How the window between the bounds grows with the basis

Example 1: [H₃C···H···H]⁻ with H1 1.09 Å from C and 2.07 Å from H6 (singlet)

The reacting complex [H₃C···H···H]⁻, with H1 1.09 Å from C and 2.07 Å from H6, in a straight line. Its nuclei are fixed at these points, in Å:
H1 0 0.802 0
C 0 −0.288 0
H3 −0.51 −0.649 0.884
H4 −0.51 −0.649 −0.884
H5 1.02 −0.649 0
H6 0 2.872 0
We keep 10 electrons in the localized RHF orbitals of each of several basis sets, and freeze 2 core electrons.

In each case H is the Hamiltonian in those orbitals, defined by its integrals rounded to doubles, and E₀ is its lowest singlet energy, in that finite basis and not the continuum. Energies are in millihartree, measured from that case's Hartree–Fock energy as printed. Hartree–Fock means the solution that our iterations reach, which need not be the lowest. Bounds are proved, rounding errors included, and other numbers are only computed. The bounds are rounded outwards, and the windows between them come from the printed numbers, as do percentages. A solve can stop short of its optimum, usually by under 0.1 millihartree, so two solves of the same program can differ slightly.

A lower bound L comes from a semidefinite program that writes H − L as a sum of squares, plus terms that vanish at this electron number and spin. The P, Q and G conditions supply the squares O†O in which O is a sum of terms a_p a_q (P), of terms a†_p a†_q (Q), or of terms a†_p a_q and a constant (G). The T2′ condition supplies (C + u)†(C + u) + (C + v)(C + v)†, whose three-body parts cancel. Here C is a sum of cubic terms a†_p a_q a_r, and u and v are sums of single annihilators. We use the doublet part of T2′, in which C has spin ½ and is a sum of terms E_pq a_r, where E_pq = a†_p↑ a_q↑ + a†_p↓ a_q↓. The dual program minimizes the energy over one- and two-electron density matrices that give the vanishing terms a zero mean and no allowed square a negative one. No real state need have these relaxed density matrices. A square's mean is a quadratic form in its coefficients, so each condition says that this form's matrix has no negative eigenvalue. To write it, we normal-order the terms with respect to Hartree–Fock, and count distinct products of spin-orbital operators as orthonormal.

In the tables of lower bounds, each row adds its own conditions to P, Q and G. Some rows restrict the index triples pqr of C, but not u and v. Occupied means filled in Hartree–Fock, and outer orbitals are the empty ones beyond the valence shells. Before the bound comes the lowest eigenvalue of the added matrix at the relaxed density matrices of P, Q and G, in thousandths. A negative eigenvalue is a violation, and any above −0.05 is shown as 0.

Upper bounds come from selected-CI trial states of up to about 2 million determinants. For each state we try two or more choices of orbitals and starting point, suggested by a rough solve with T2′ in full, and keep the most promising. The number in brackets after each upper bound is the state's second-order perturbation correction, which estimates how far the bound is from the truth, unless the search has missed a lower state. Where a second-order correction has too many terms to sum, we estimate it from a random sample of them. After the rough solve, each solve starts near the trial state's density matrices or from an earlier solution, so a relaxed value that hardly affects the lower bound can stay too close to the trial state's. To gauge the correlation, we look at some of the strongest pair excitations, which move both electrons of a filled orbital i to an empty one a. Each couples to Hartree–Fock by K = (ia|ia) and lies Δ above it, so mixing in that one alone changes the energy by Δ/2 − √(Δ²/4 + K²).

STO-3G has 9 orbitals. They are 5 filled and 4 empty valence, and the Hartree–Fock energy is −39.90239 hartree.
Pair excitations: σ(C–H3) → σ*(C–H3) has K = 163 and Δ = 1771, which give −14.9; σ(H1–C) → σ*(H1–C) has K = 159 and Δ = 1801, which give −13.9.
The trial state has 0.085 electrons in the empty orbitals, and gives E₀ ≤ −77.82 (0.00).
conditions | T2′ triples | lowest eigenvalue | E₀ ≥ | window | electrons in empty orbitals
P, Q and G alone | 0 | – | −97.23 | 19.41 | 0.106
T2′ with a repeated index | 225 | −12.4 | −90.17 | 12.35 | 0.101
T2′ with at least two indices occupied | 425 | −14.5 | −80.71 | 2.89 | 0.094
T2′ with p occupied | 405 | −16.7 | −80.74 | 2.92 | 0.092
T2′ with q or r occupied | 585 | −14.5 | −78.88 | 1.06 | 0.089
T2′ in full | 729 | −20.9 | −78.03 | 0.21 | 0.086

6-31G has 18 orbitals. They are 5 filled, 4 empty valence and 9 outer, and the Hartree–Fock energy is −40.61624 hartree.
Pair excitations: σ(C–H3) → σ*(C–H3) has K = 156 and Δ = 1697, which give −14.2; σ(H1–C) → σ*(H1–C) has K = 151 and Δ = 1749, which give −12.9.
The trial state has 0.130 electrons in the empty orbitals, and gives E₀ ≤ −130.99 (−0.02).
conditions | T2′ triples | lowest eigenvalue | E₀ ≥ | window | electrons in empty orbitals
P, Q and G alone | 0 | – | −162.43 | 31.44 | 0.185
T2′ with a repeated index | 936 | −9.5 | −155.57 | 24.58 | 0.172
T2′ with at least two indices occupied | 1100 | −13.5 | −144.79 | 13.80 | 0.174
T2′ with p occupied | 1620 | −19.3 | −142.28 | 11.29 | 0.161
T2′ with q or r occupied | 2790 | −13.8 | −135.84 | 4.85 | 0.150
T2′ in full | 5832 | −22.3 | −131.58 | 0.59 | 0.132

6-31+G has 22 orbitals. They are 5 filled, 4 empty valence and 13 outer, and the Hartree–Fock energy is −40.63608 hartree.
Pair excitations: σ(C–H4) → σ*(C–H4) has K = 155 and Δ = 1697, which give −14.0; σ(H1–C) → σ*(H1–C) has K = 152 and Δ = 1746, which give −13.1.
The trial state has 0.187 electrons in the empty orbitals, and gives E₀ ≤ −139.79 (−0.11).
conditions | T2′ triples | lowest eigenvalue | E₀ ≥ | window | electrons in empty orbitals
P, Q and G alone | 0 | – | −174.12 | 34.33 | 0.277
T2′ with a repeated index | 1408 | −9.3 | −168.32 | 28.53 | 0.269
T2′ with at least two indices occupied | 1400 | −14.8 | −156.85 | 17.06 | 0.279
T2′ with p occupied | 2420 | −21.0 | −154.73 | 14.94 | 0.259
T2′ with q or r occupied | 4290 | −15.5 | −146.06 | 6.27 | 0.227
T2′ in full | 10648 | −25.2 | −140.67 | 0.88 | 0.193

6-31G* has 23 orbitals. They are 5 filled, 4 empty valence and 14 outer, and the Hartree–Fock energy is −40.63028 hartree.
Pair excitations: σ(C–H3) → σ*(C–H3) has K = 154 and Δ = 1704, which give −13.8; σ(H1–C) → σ*(H1–C) has K = 149 and Δ = 1761, which give −12.5.
The trial state has 0.148 electrons in the empty orbitals, and gives E₀ ≤ −172.51 (−0.24).
conditions | T2′ triples | lowest eigenvalue | E₀ ≥ | window | electrons in empty orbitals
P, Q and G alone | 0 | – | −212.92 | 40.41 | 0.214
T2′ with a repeated index | 1541 | −5.5 | −207.69 | 35.18 | 0.204
T2′ with at least two indices occupied | 1475 | −10.6 | −193.44 | 20.93 | 0.204
T2′ with p occupied | 2645 | −19.5 | −192.39 | 19.88 | 0.191
T2′ with q or r occupied | 4715 | −11.2 | −179.37 | 6.86 | 0.173
T2′ in full | 12167 | −21.7 | −173.48 | 0.97 | 0.151

6-311G has 27 orbitals. They are 5 filled, 4 empty valence and 18 outer, and the Hartree–Fock energy is −40.65809 hartree.
Pair excitations: σ(C–H3) → σ*(C–H3) has K = 156 and Δ = 1683, which give −14.3; σ(H1–C) → σ*(H1–C) has K = 152 and Δ = 1727, which give −13.3.
The trial state has 0.158 electrons in the empty orbitals, and gives E₀ ≤ −144.10 (−0.21).
conditions | T2′ triples | lowest eigenvalue | E₀ ≥ | window | electrons in empty orbitals
P, Q and G alone | 0 | – | −177.61 | 33.51 | 0.226
T2′ with a repeated index | 2133 | −9.5 | −171.80 | 27.70 | 0.216
T2′ with at least two indices occupied | 1775 | −14.6 | −160.69 | 16.59 | 0.219
T2′ with p occupied | 3645 | −20.3 | −157.48 | 13.38 | 0.201
T2′ with q or r occupied | 6615 | −15.0 | −150.14 | 6.04 | 0.186
T2′ in full | 19683 | −23.8 | −144.98 | 0.88 | 0.163

cc-pVDZ has 38 orbitals. They are 5 filled, 4 empty valence and 29 outer, and the Hartree–Fock energy is −40.65470 hartree.
Pair excitations: σ(C–H4) → σ*(C–H4) has K = 150 and Δ = 1676, which give −13.3; σ(H1–C) → σ*(H1–C) has K = 146 and Δ = 1724, which give −12.3.
The trial state has 0.181 electrons in the empty orbitals, and gives E₀ ≤ −212.71 (−1.1).
conditions | T2′ triples | lowest eigenvalue | E₀ ≥ | window | electrons in empty orbitals
P, Q and G alone | 0 | – | −255.68 | 42.97 | 0.258
T2′ with a repeated index | 4256 | −5.0 | −251.85 | 39.14 | 0.252
T2′ with at least two indices occupied | 2600 | −10.9 | −239.12 | 26.41 | 0.254
T2′ with p occupied | 7220 | −21.5 | −234.19 | 21.48 | 0.234
T2′ with q or r occupied | 13490 | −11.6 | −222.62 | 9.91 | 0.216
T2′ in full | 54872 | −24.3 | −215.07 | 2.36 | 0.190

Last, some of the windows as shares of the correlation energy, which we estimate as the trial energy plus its second-order correction. The Hartree–Fock solution that we measure it from is the one that our iterations reach, and need not be the lowest.
basis | electrons | orbitals | correlation energy | P, Q and G alone | T2′ with p occupied | T2′ in full
STO-3G | 10 | 9 | −77.82 | 25% | 3.8% | 0.3%
6-31G | 10 | 18 | −131.01 | 24% | 8.6% | 0.5%
6-31+G | 10 | 22 | −139.90 | 25% | 11% | 0.6%
6-31G* | 10 | 23 | −172.75 | 23% | 12% | 0.6%
6-311G | 10 | 27 | −144.31 | 23% | 9.3% | 0.6%
cc-pVDZ | 10 | 38 | −213.81 | 20% | 10% | 1.1%
By that estimate, most of the narrowest window is due to the lower bound for STO-3G, 6-31G, 6-31+G, 6-31G* and 6-311G.

Example 2: gallane

The definitions and methods carry over from above, with every symbol now referring to this example.

Gallane (GaH₃, SMILES [GaH3]). Its nuclei are fixed at these points, in Å:
Ga 0 0 0
H2 0 0 −1.567
H3 −1.357 0 0.783
H4 1.357 0 0.783
We keep 6 electrons in the localized RHF orbitals of each of several basis sets, and freeze 28 core electrons.

Energies are in millihartree, measured from that case's Hartree–Fock energy as printed.

3-21G has 14 orbitals. They are 3 filled, 4 empty valence and 7 outer, and the Hartree–Fock energy is −1915.52381 hartree.
Pair excitations: σ(Ga–H2) → σ*(Ga–H2) has K = 114 and Δ = 1124, which give −11.4; σ(Ga–H2) → outer s(H2) has K = 71 and Δ = 2625, which give −1.9.
The trial state has 0.095 electrons in the empty orbitals, and gives E₀ ≤ −58.10 (0.00).
conditions | T2′ triples | lowest eigenvalue | E₀ ≥ | window | electrons in empty orbitals
P, Q and G alone | 0 | – | −68.35 | 10.25 | 0.126
T2′ with a repeated index | 560 | −7.9 | −64.81 | 6.71 | 0.115
T2′ with p empty and q and r occupied, or the reverse | 462 | −9.3 | −63.82 | 5.72 | 0.119
T2′ with at least two indices occupied | 324 | −8.1 | −62.48 | 4.38 | 0.116
T2′ with p occupied | 588 | −16.1 | −62.51 | 4.41 | 0.118
T2′ in full | 2744 | −17.9 | −58.29 | 0.19 | 0.097

6-31G has 19 orbitals. They are 3 filled, 4 empty valence and 12 outer, and the Hartree–Fock energy is −1924.61930 hartree.
Pair excitations: σ(Ga–H2) → σ*(Ga–H2) has K = 116 and Δ = 1123, which give −11.9; σ(Ga–H2) → outer s(H2) has K = 70 and Δ = 2328, which give −2.1.
The trial state has 0.098 electrons in the empty orbitals, and gives E₀ ≤ −60.43 (0.00).
conditions | T2′ triples | lowest eigenvalue | E₀ ≥ | window | electrons in empty orbitals
P, Q and G alone | 0 | – | −70.24 | 9.81 | 0.128
T2′ with a repeated index | 1045 | −7.8 | −66.80 | 6.37 | 0.117
T2′ with p empty and q and r occupied, or the reverse | 912 | −9.5 | −65.89 | 5.46 | 0.122
T2′ with at least two indices occupied | 459 | −8.4 | −64.61 | 4.18 | 0.118
T2′ with p occupied | 1083 | −16.3 | −64.53 | 4.10 | 0.119
T2′ in full | 6859 | −18.2 | −60.61 | 0.18 | 0.099

6-31G* has 24 orbitals. They are 3 filled, 4 empty valence and 17 outer, and the Hartree–Fock energy is −1924.67218 hartree.
Pair excitations: σ(Ga–H2) → σ*(Ga–H2) has K = 112 and Δ = 1131, which give −11.0; σ(Ga–H2) → outer s(H2) has K = 69 and Δ = 2275, which give −2.1.
The trial state has 0.116 electrons in the empty orbitals, and gives E₀ ≤ −75.38 (0.00).
conditions | T2′ triples | lowest eigenvalue | E₀ ≥ | window | electrons in empty orbitals
P, Q and G alone | 0 | – | −85.92 | 10.54 | 0.146
T2′ with a repeated index | 1680 | −6.2 | −83.73 | 8.35 | 0.141
T2′ with p empty and q and r occupied, or the reverse | 1512 | −7.6 | −82.30 | 6.92 | 0.143
T2′ with at least two indices occupied | 594 | −6.8 | −81.32 | 5.94 | 0.141
T2′ with p occupied | 1728 | −14.3 | −81.13 | 5.75 | 0.141
T2′ in full | 13824 | −16.3 | −75.60 | 0.22 | 0.118

cc-pVDZ has 28 orbitals. They are 3 filled, 4 empty valence and 21 outer, and the Hartree–Fock energy is −1924.92826 hartree.
Pair excitations: σ(Ga–H2) → σ*(Ga–H2) has K = 108 and Δ = 1105, which give −10.5; σ(Ga–H3) → outer py(H3) has K = 95 and Δ = 3391, which give −2.7.
The trial state has 0.133 electrons in the empty orbitals, and gives E₀ ≤ −100.67 (−0.02).
conditions | T2′ triples | lowest eigenvalue | E₀ ≥ | window | electrons in empty orbitals
P, Q and G alone | 0 | – | −109.04 | 8.37 | 0.157
T2′ with a repeated index | 2296 | −5.4 | −107.59 | 6.92 | 0.154
T2′ with p empty and q and r occupied, or the reverse | 2100 | −7.1 | −106.44 | 5.77 | 0.155
T2′ with at least two indices occupied | 702 | −6.1 | −105.94 | 5.27 | 0.155
T2′ with p occupied | 2352 | −12.9 | −105.04 | 4.37 | 0.152
T2′ in full | 21952 | −14.7 | −100.88 | 0.21 | 0.134

6-311G has 34 orbitals. They are 3 filled, 4 empty valence and 27 outer, and the Hartree–Fock energy is −1924.90271 hartree.
Pair excitations: σ(Ga–H2) → σ*(Ga–H2) has K = 113 and Δ = 1122, which give −11.3; σ(Ga–H3) → outer s′(H3) has K = 75 and Δ = 5362, which give −1.0.
The trial state has 0.105 electrons in the empty orbitals, and gives E₀ ≤ −68.15 (0.00).
conditions | T2′ triples | lowest eigenvalue | E₀ ≥ | window | electrons in empty orbitals
P, Q and G alone | 0 | – | −77.57 | 9.42 | 0.134
T2′ with a repeated index | 3400 | −6.7 | −75.01 | 6.86 | 0.126
T2′ with p empty and q and r occupied, or the reverse | 3162 | −8.6 | −73.95 | 5.80 | 0.129
T2′ with at least two indices occupied | 864 | −7.6 | −72.97 | 4.82 | 0.127
T2′ with p occupied | 3468 | −15.2 | −72.69 | 4.54 | 0.126
T2′ in full | 39304 | −17.1 | −68.36 | 0.21 | 0.106

aug-cc-pVDZ has 49 orbitals. They are 3 filled, 4 empty valence and 42 outer, and the Hartree–Fock energy is −1924.92913 hartree.
Pair excitations: σ(Ga–H2) → σ*(Ga–H2) has K = 108 and Δ = 1106, which give −10.4; σ(Ga–H2) → outer py(H2) has K = 76 and Δ = 2130, which give −2.7.
The trial state has 0.142 electrons in the empty orbitals, and gives E₀ ≤ −105.36 (−0.02).
conditions | T2′ triples | lowest eigenvalue | E₀ ≥ | window | electrons in empty orbitals
P, Q and G alone | 0 | – | −113.59 | 8.23 | 0.167
T2′ with a repeated index | 7105 | −5.4 | −112.32 | 6.96 | 0.164
T2′ with p empty and q and r occupied, or the reverse | 6762 | −7.0 | −111.13 | 5.77 | 0.165
T2′ with at least two indices occupied | 1269 | −6.1 | −110.67 | 5.31 | 0.165
T2′ with p occupied | 7203 | −13.1 | −109.80 | 4.44 | 0.161
T2′ in full | 117649 | −14.8 | −105.60 | 0.24 | 0.144

def2-TZVP has 52 orbitals. They are 3 filled, 4 empty valence and 45 outer, and the Hartree–Fock energy is −1924.96315 hartree.
Pair excitations: σ(Ga–H2) → σ*(Ga–H2) has K = 110 and Δ = 1133, which give −10.6; σ(Ga–H2) → outer py(H2) has K = 89 and Δ = 4019, which give −2.0.
The trial state has 0.140 electrons in the empty orbitals, and gives E₀ ≤ −109.69 (−0.05).
conditions | T2′ triples | lowest eigenvalue | E₀ ≥ | window | electrons in empty orbitals
P, Q and G alone | 0 | – | −118.00 | 8.31 | 0.165
T2′ with a repeated index | 8008 | −5.6 | −116.75 | 7.06 | 0.162
T2′ with p empty and q and r occupied, or the reverse | 7644 | −6.7 | −115.62 | 5.93 | 0.163
T2′ with at least two indices occupied | 1350 | −5.9 | −115.26 | 5.57 | 0.162
T2′ with p occupied | 8112 | −13.0 | −114.37 | 4.68 | 0.159
T2′ in full | 140608 | −14.8 | −109.99 | 0.30 | 0.142

Last, some of the windows as shares of the correlation energy, which we estimate as the trial energy plus its second-order correction. The Hartree–Fock solution that we measure it from is the one that our iterations reach, and need not be the lowest.
basis | electrons | orbitals | correlation energy | P, Q and G alone | T2′ with at least two indices occupied | T2′ in full
3-21G | 6 | 14 | −58.10 | 18% | 7.5% | 0.3%
6-31G | 6 | 19 | −60.43 | 16% | 6.9% | 0.3%
6-31G* | 6 | 24 | −75.38 | 14% | 7.9% | 0.3%
cc-pVDZ | 6 | 28 | −100.69 | 8.3% | 5.2% | 0.2%
6-311G | 6 | 34 | −68.15 | 14% | 7.1% | 0.3%
aug-cc-pVDZ | 6 | 49 | −105.38 | 7.8% | 5.0% | 0.2%
def2-TZVP | 6 | 52 | −109.74 | 7.6% | 5.1% | 0.3%
By that estimate, most of the narrowest window is due to the lower bound in every case.